Masses 1, 4, 10 and 10 with charges 1, 1, 3 and 3 in a 2D trap, at coupling 0.2

In the 2D continuum (ħ = 1), with no exchange symmetry imposed,
H = p₁²/2 + p₂²/8 + p₃²/20 + p₄²/20 + r₁²/2 + r₂²/2 + 3r₃²/2 + 3r₄²/2 + 0.2/r₁₂ + 0.6/r₁₃ + 0.6/r₁₄ + 0.6/r₂₃ + 0.6/r₂₄ + 1.8/r₃₄.
Bound the lowest energy E.

Final and intermediate bounds are rounded outwards (lower ones down, upper ones up), with their coefficients rounded in the safe direction. Gaps come from the printed bounds.

1. No repulsion. Dropping the positive repulsion leaves independent oscillators, so E ≥ (1 + 1/2 + √30/10 + √30/10) ≥ 2.595.

2. Tangents. By convexity in r², g/r ≥ 3g/(2d) − gr²/(2d³):
d = 1.6: 0.2/r₁₂ ≥ 0.1875 − 0.049r₁₂²/2
d = 1.4: 0.6/r₁₃ ≥ 0.6428 − 0.219r₁₃²/2
d = 1.4: 0.6/r₁₄ ≥ 0.6428 − 0.219r₁₄²/2
d = 1.3: 0.6/r₂₃ ≥ 0.6923 − 0.274r₂₃²/2
d = 1.3: 0.6/r₂₄ ≥ 0.6923 − 0.274r₂₄²/2
d = 1.2: 1.8/r₃₄ ≥ 2.25 − 1.042r₃₄²/2
The potential is then at least 5.1077 + Σ Kᵢⱼrᵢ·rⱼ/2, with K = [0.513, 0.049, 0.219, 0.219; 0.049, 0.403, 0.274, 0.274; 0.219, 0.274, 1.465, 1.042; 0.219, 0.274, 1.042, 1.465].

3. A sum of squares. For symmetric B and the mass matrix M, Σ ‖(∇ⱼ + (Br)ⱼ)ψ‖²/(2mⱼ) ≥ 0 says that the kinetic energy plus r·BM⁻¹Br/2 is at least Σ Bᵢᵢ/mᵢ. B = [0.7, 0.04, 0.18, 0.18; 0.04, 1.21, 0.34, 0.34; 0.18, 0.34, 3.45, 1.42; 0.18, 0.34, 1.42, 3.45] leaves
K − BM⁻¹B = [0.01612, −0.00334, 0.00194, 0.00194; −0.00334, 0.012255, −0.00163, −0.00163; 0.00194, −0.00163, 0.01181, 0.0009; 0.00194, −0.00163, 0.0009, 0.01181],
which is diagonally dominant, hence nonnegative. Dropping it, E ≥ 5.1077 + (0.7 + 1.21/4 + 3.45/10 + 3.45/10) ≥ 6.800.

4. A Gaussian trial state. In exp(−r·Cr/20), ⟨pᵢ²⟩ = Cᵢᵢ/10, and each Cartesian component has the covariance 5C⁻¹. A component of rᵢⱼ has the variance σ² = 5(C⁻¹ᵢᵢ + C⁻¹ⱼⱼ − 2C⁻¹ᵢⱼ), and ⟨1/rᵢⱼ⟩ = √(π/2)/σ. Take C = [8, 0, 2, 0; 0, 11, 4, 4; 2, 4, 29, 20; 0, 4, 20, 31], whose leading minors are 8, 88, 2380, 40052, with C⁻¹ = [5169, 88, −650, 408; 88, 3868, −352, −272; −650, −352, 2600, −1632; 408, −272, −1632, 2380]/40052.
Kinetic energy: 0.05(8 + 11/4 + 29/10 + 31/10) = 0.8375
Trap: 5(5169 + 3868 + 3·2600 + 3·2380)/40052 ≤ 2.9933
Repulsion: √(4005.2π)·(0.2/√8861 + 0.6/√9069 + 0.6/√6733 + 0.6/√7172 + 0.6/√6792 + 1.8/√8244) ≤ 5.6005
So E ≤ 0.8375 + 2.9933 + 5.6005 ≤ 9.432.

Result: 6.800 ≤ E ≤ 9.432. The gap is 38.5% of the trial energy's rise above step 1, 6.837.

Second case. With no exchange symmetry imposed,
H = p₁²/2 + p₂²/8 + p₃²/20 + p₄²/20 + r₁²/2 + r₂²/2 + 3r₃²/2 + 3r₄²/2 + 1/r₁₂ + 3/r₁₃ + 3/r₁₄ + 3/r₂₃ + 3/r₂₄ + 9/r₃₄.

1. No repulsion. Dropping the positive repulsion leaves independent oscillators, so E ≥ (1 + 1/2 + √30/10 + √30/10) ≥ 2.59.

2. Tangents. By convexity in r², g/r ≥ 3g/(2d) − gr²/(2d³):
d = 4.3012: 1/r₁₂ ≥ 0.348 − 0.013r₁₂²/2
d = 2.1: 3/r₁₃ ≥ 2.142 − 0.324r₁₃²/2
d = 2.1: 3/r₁₄ ≥ 2.142 − 0.324r₁₄²/2
d = 2: 3/r₂₃ ≥ 2.25 − 0.375r₂₃²/2
d = 2: 3/r₂₄ ≥ 2.25 − 0.375r₂₄²/2
d = 2.02: 9/r₃₄ ≥ 6.683 − 1.092r₃₄²/2
The potential is then at least 15.815 + Σ Kᵢⱼrᵢ·rⱼ/2, with K = [0.339, 0.013, 0.324, 0.324; 0.013, 0.237, 0.375, 0.375; 0.324, 0.375, 1.209, 1.092; 0.324, 0.375, 1.092, 1.209].

3. A sum of squares. B = [0.55, −0.04, 0.33, 0.33; −0.04, 0.78, 0.62, 0.62; 0.33, 0.62, 2.69, 1.65; 0.33, 0.62, 1.65, 2.69] leaves
K − BM⁻¹B = [0.01432, 0.00188, 0.00548, 0.00548; 0.00188, 0.00642, −0.00178, −0.00178; 0.00548, −0.00178, 0.00814, −0.0007; 0.00548, −0.00178, −0.0007, 0.00814],
which is diagonally dominant, hence nonnegative. Dropping it, E ≥ 15.815 + (0.55 + 0.78/4 + 2.69/10 + 2.69/10) ≥ 17.09.

4. A Gaussian trial state. Take C = [6, 0, 3, 3; 0, 7, 7, 6; 3, 7, 27, 17; 3, 6, 17, 27], whose leading minors are 6, 42, 777, 12027, with C⁻¹ = [2213, 390, −228, −189; 390, 2460, −513, −267; −228, −513, 855, −399; −189, −267, −399, 777]/12027.
Kinetic energy: 0.05(6 + 7/4 + 27/10 + 27/10) ≤ 0.658
Trap: 5(2213 + 2460 + 3·855 + 3·777)/12027 ≤ 3.979
Repulsion: √(1202.7π)·(1/√3893 + 3/√3524 + 3/√3368 + 3/√4341 + 3/√3771 + 9/√2430) ≤ 24.294
So E ≤ 0.658 + 3.979 + 24.294 ≤ 28.94.

Result: 17.09 ≤ E ≤ 28.94. The gap is 45.0% of the trial energy's rise above step 1, 26.35.